TM gap above band 3 of a hexagonal photonic crystal of round rods, with plane group p3

Light in the plane of an infinite crystal obeys −∇²E = (2πν)² εE, for the field perpendicular to the plane, where ν is 1 over the vacuum wavelength. The cell is spanned by two unit vectors 120° apart. With centres in fractional coordinates, ε = 12 in discs of radius 0.05 centred at (0.1, 0.65), (0.35, 0.45) and (0.55, 0.9); ε = 12 in discs of radius 0.07 centred at (0, 1/3), (1/3, 0) and (2/3, 2/3); and ε = 1 elsewhere. Bound max ν₃(k) and min ν₄(k) over the Brillouin zone.

Bounds, including that on |k|, are rounded outwards (lower ones down, upper ones up). So are the percentages that bound gap/midgap, which come from the printed bounds on ν.

Wave vectors are listed in the reciprocal basis, so exp(2πi G·r) is periodic for integers G = (h, j), and |G|² = (4/3)[h² + hj + j²]. The discs fill f = 3×π×0.05²/(√3/2) ≈ 0.02721 and 3×π×0.07²/(√3/2) ≈ 0.05333 of the cell. So ε has mean 1.886 and Fourier coefficients 11 × Σ f F S, where F = 2J₁(x)/x at x = 2π|G| × radius, and S is the mean of exp(−2πi G·r) over the centres. These are the first few, with each entry calculated from unrounded values:

G | G² | x | F | S | coefficient
(1, 0) | 4/3 | 0.36, 0.51 | 0.984, 0.968 | −0.243 − 0.363i, 0 | −0.072 − 0.107i
(1, 1) | 4 | 0.63, 0.88 | 0.951, 0.906 | −0.214 + 0.547i, −0.5 − 0.866i | −0.327 − 0.305i
(2, 0) | 16/3 | 0.73, 1.02 | 0.936, 0.876 | 0.270 − 0.196i, 0 | 0.076 − 0.055i
(1, 2) | 28/3 | 0.96, 1.34 | 0.889, 0.791 | −0.466 − 0.799i, 0 | −0.124 − 0.213i
(2, 1) | 28/3 | 0.96, 1.34 | 0.889, 0.791 | 0.725, 0 | 0.193
(3, 0) | 12 | 1.09, 1.52 | 0.859, 0.737 | 0.018 − 0.150i, 1 | 0.437 − 0.039i
(2, 2) | 16 | 1.26, 1.76 | 0.815, 0.660 | −0.333 + 0.392i, −0.5 + 0.866i | −0.275 + 0.431i

Write [g] for a function's matrix in the kept plane waves. Ritz's method, with [ε], gives upper bounds. By Cauchy–Schwarz, multiplication by a positive g is at least the operator that is [1/g]⁻¹ on those waves and 0 on the rest. Apply that to g = c − ε, with a constant c > 12. The omitted waves then decouple and see ε = c. So replacing [ε] by c − [1/g]⁻¹ gives lower bounds, so long as each omitted wave has |k + G|² ≥ cν².

Symmetry and time reversal leave 1/6 of the zone, a triangle with corners Γ = (0, 0), K′ = (2/3, −1/3) and K = (1/3, 1/3). There |k| ≤ 0.667, so c = (least omitted |G| − 0.667)²/0.87², rounded down, serves up to ν = 0.87. Where a coarse search puts the edges:

waves | next G² | c | ν₃ at Γ | ν₄ at M = (1/2, 0) | time
13 | 16/3 | 3.56 | ≤ 0.691, no lower bound | ≤ 0.822, no lower bound | 5 ms
43 | 52/3 | 16.1 | [0.529, 0.647] | [0.634, 0.783] | 13 ms
121 | 48 | 51.7 | [0.6199, 0.6291] | [0.747, 0.764] | 57 ms
349 | 388/3 | 151 | [0.6262, 0.6283] | [0.7573, 0.7596] | 1.1 s

With 349 waves, the symmetry points and corners have:

k | vacuum ν² | ν₃ | ν₄
Γ | 0, 4/3 (×6) | [0.626, 0.629] | [0.792, 0.796]
M = (1/2, 0) | 1/3 (×2), 1 (×2) | [0.590, 0.593] | [0.757, 0.760]
K′ | 4/9 (×3), 16/9 (×3) | [0.472, 0.475] | [0.808, 0.811]

The quadratic form is convex in k. So on a triangle, the top Ritz value in the centre's three lowest states is greatest at a corner, and bounds ν₃ from above. Five triangles give ν₃ ≤ 0.6642:

corners | its ν there
Γ, (1/3, −1/6), (1/6, 1/6) | 0.6642, 0.6160, 0.6160
(1/6, 1/6), (1/3, −1/6), (1/3, 1/12) | 0.6011, 0.6311, 0.5922
(1/6, 1/6), (1/3, 1/12), K | 0.5876, 0.5969, 0.4857
(1/3, −1/6), (1/2, 0), K | 0.6553, 0.5984, 0.5567
(1/3, −1/6), K′, (1/2, 0) | 0.5928, 0.4897, 0.6264

For ν₄, take the lower-bound form, replace it by its tangent in k at the centre, and add a large penalty, of rank three, on its own three lowest states there. The least eigenvalue is then at most ν₄², and concave in k, so it's least at a corner. Five triangles give ν₄ ≥ 0.7263, as the worst cell keeps the better bound that the same test gave on a larger cell, from which it was cut:

corners | its ν there | bound kept from a larger cell
Γ, (1/3, −1/6), K | 0.7480, 0.7343, 0.7311 | –
(1/3, −1/6), (1/2, −1/4), (1/2, 0) | 0.7791, 0.7918, 0.7300 | –
(1/3, −1/6), (1/2, 0), (1/3, 1/12) | 0.7656, 0.7501, 0.7510 | –
(1/3, 1/12), (1/2, 0), K | 0.7629, 0.7348, 0.7955 | –
(1/2, −1/4), K′, (1/2, 0) | 0.7938, 0.8028, 0.7211 | 0.7263 on (1/3, −1/6), K′, (1/2, 0)

Now bisect the worst cell repeatedly, each half keeping its parent's bound if that is better.

triangles | max ν₃ ≤ | min ν₄ ≥ | gap/midgap ≥ | time
1 + 1 | 0.7330 | 0.6973 | not proved | 0.5 s
5 + 5 | 0.6642 | 0.7263 | 8.9% | 2.8 s
20 + 20 | 0.6285 | 0.7504 | 17.6% | 11 s
20 + 80 | 0.6285 | 0.7572 | 18.5% | 31 s

So 0.6285 < ν < 0.7572 has no TM mode. Conversely ν₃ ≥ 0.6262 at Γ and ν₄ ≤ 0.7596 at M = (1/2, 0), which encloses both edges and limits the ratio to 19.3%. Before rounding, the cutoff's uncertainty in those two levels makes up 97% of the enclosures' combined width. Those two Ritz states hold 82% and 62% of their electric energy where ε = 12.

TE modes fill this gap: band 2 runs from below 0.545 at M = (1/2, 0) to above 0.869 at Γ.

With 151 waves and other sizes:

radius | max ν₃ | min ν₄
0.035, 0.055 | [0.708, 0.727] | [0.851, 0.874]
0.045, 0.065 | [0.645, 0.658] | [0.778, 0.799]
0.055, 0.075 | [0.592, 0.603] | [0.713, 0.728]
0.065, 0.085 | [0.548, 0.558] | [0.656, 0.668]

Raising ε anywhere lowers every frequency, so 0.658 < ν < 0.713 stays free of TM modes even if each radius errs independently by up to 0.005.